A one-dimensional cluster A₂BC with contact forces

The real line holds two bosons A of mass 3, one particle B of mass 9 and one particle C of mass 1. H = Σpᵢ²/2mᵢ + Σgᵢⱼδ(xᵢ − xⱼ) over six pairs (ħ = 1), where g(AA) = −3, g(AB) = 0, g(AC) = −2 and g(BC) = −4. Is A₂BC stable, and where is the bottom E of its spectrum?

Decimal bounds, including those on the margin of stability, are rounded outwards (lower ones down, upper ones up). Percentages come from the printed bounds.

A pair of reduced mass μ has the cusp exp(−κ|x|), with κ = −μg: κ(AA) = 3 × 3/2 = 9/2, κ(AB) = 0 × 9/4 = 0, κ(AC) = 2 × 3/4 = 3/2 and κ(BC) = 4 × 9/10 = 18/5. So A₂ is bound at −½ × 9/2 × 3 = −27/4, AC is bound at −½ × 3/2 × 2 = −3/2 and BC is bound at −½ × 18/5 × 4 = −36/5.

Hall–Post: the internal kinetic energy is the sum of the pairs' relative ones with weights (mᵢ + mⱼ)/16, and each weight divides that pair's energy. That gives E ≥ −(27/4)/(3/8) − 2 × (3/2)/(1/4) − (36/5)/(5/8) = −1038/25 = −41.5200.

Barta: E is at least the least Hψ/ψ of any positive ψ. The product ψ of the six cusps cancels every δ, and decays in each gap at the rate a = Σκ of the pairs spanning it. With vᵢ = −∂ᵢ ln ψ/mᵢ, the six orderings up to reflection have
ordering | a | v | Hψ/ψ = −Σ½mv² | probability
AABC | 6, 3, 33/5 | −2, 1, −2/5, 33/5 | −6 − 3/2 − 18/25 − 1089/50 = −30 | 12/55
AACB | 6, 3, 18/5 | −2, 1, −3/5, 2/5 | −6 − 3/2 − 9/50 − 18/25 = −42/5 | 2/5
ABAC | 6, 48/5, 33/5 | −2, −2/5, 1, 33/5 | −6 − 18/25 − 3/2 − 1089/50 = −30 | 3/44
ABCA | 6, 48/5, 6 | −2, −2/5, 18/5, 2 | −6 − 18/25 − 162/25 − 6 = −96/5 | 3/40
ACAB | 6, 48/5, 18/5 | −2, −18/5, 2, 2/5 | −6 − 162/25 − 6 − 18/25 = −96/5 | 1/8
BAAC | 18/5, 48/5, 33/5 | −2/5, −2, 1, 33/5 | −18/25 − 6 − 3/2 − 1089/50 = −30 | 5/44
The least value, in AABC, ABAC and BAAC, proves E ≥ −30. The probabilities go as 1/Πa, and averaging gives E ≤ −96/5 = −19.2000.

The v need not be a gradient. Squaring ∂ᵢ + mᵢvᵢ proves E ≥ −max Σ½mv² whenever the separation speeds of two neighbours, before and after their exchange, add up to at least −2g: 6 for AA, 0 for AB, 4 for AC and 8 for BC. The optimum rounds to this, with v reversed and negated in mirror images.
ordering | v | Σ½mv²
AABC | −2.1, 0.9, −0.2, 5.41 | 22.64405
AACB | −3.16, −0.16, −1.15, 1.24 | 22.59725
ABAC | −1.74, −0.32, 0.78, 5.79 | 22.67685
ABCA | −2.04, −0.53, 3.47, 2.46 | 22.6043
ACAB | −2.67, −2.94, 2.05, 0.54 | 22.6311
BAAC | −0.4, −1.82, 1.18, 5.45 | 22.62845
In AABC, for instance, AA has 2 × 3 = 6, AB has −1.1 + 1.1 = 0 with ABAC and BC has 5.61 + 2.39 = 8 with AACB. Hence E ≥ −22.67685.

For an upper bound, let the rate in a gap depend freely on the two groups that it separates: a = 7 for A–ABC, 6.3 for B–A₂C, 5.8 for C–A₂B, 5.4 for A₂–BC and 10.3 for AB–AC.
ordering | probability | v | Σ½mv² | contacts Σga
AABC | 0.2535 | −7/3, 8/15, −2/45, 5.8 | 25.42 | −21 − 23.2 = −44.2
AACB | 0.2334 | −7/3, 8/15, −0.9, 0.7 | 11.20 | −21 − 10.8 − 25.2 = −57
ABAC | 0.1329 | −7/3, −11/30, 1.5, 5.8 | 28.97 | −11.6
ABCA | 0.1101 | −7/3, −11/30, 3.3, 7/3 | 22.38 | −41.2 − 14 = −55.2
ACAB | 0.1224 | −7/3, −3.3, 4/3, 0.7 | 18.48 | −14 − 20.6 = −34.6
BAAC | 0.1477 | −0.7, −4/3, 1.5, 5.8 | 25.07 | −30.9 − 11.6 = −42.5
The unrounded entries give E ≤ −21.3017, and sums of 3, 8 and 24 such functions, with identical particles told apart and then symmetrized, give −21.5606, −21.6784 and −21.7136 (0.67 s).

Against E ≤ −21.7136, relative gaps are 91% for Hall–Post, 38% for Barta and 4.2% for the unrounded v, whose bound is −22.6328 (8 ms). Uncertified, the optimum's multipliers (and the trial state) give probability 0.297 (0.260) to AABC, 0.144 (0.199) to AACB and 0.193 (0.158) to BAAC, the trial state's three likeliest orderings, while ⟨δ⟩ is 4.98 (4.96) for AA, 2.39 (2.94) for AB, 3.25 (2.99) for AC and 4.33 (4.15) for BC.

The same bound on the fragments gives thresholds of −279/20 for A₂ + BC, −12 for B + A₂C, at least −10.2908 for A + ABC, at least −6.7501 for C + A₂B and −3/2 for AB + AC. So A₂BC is stable, by at least 7.7636 and at most 8.6828, against A₂ + BC.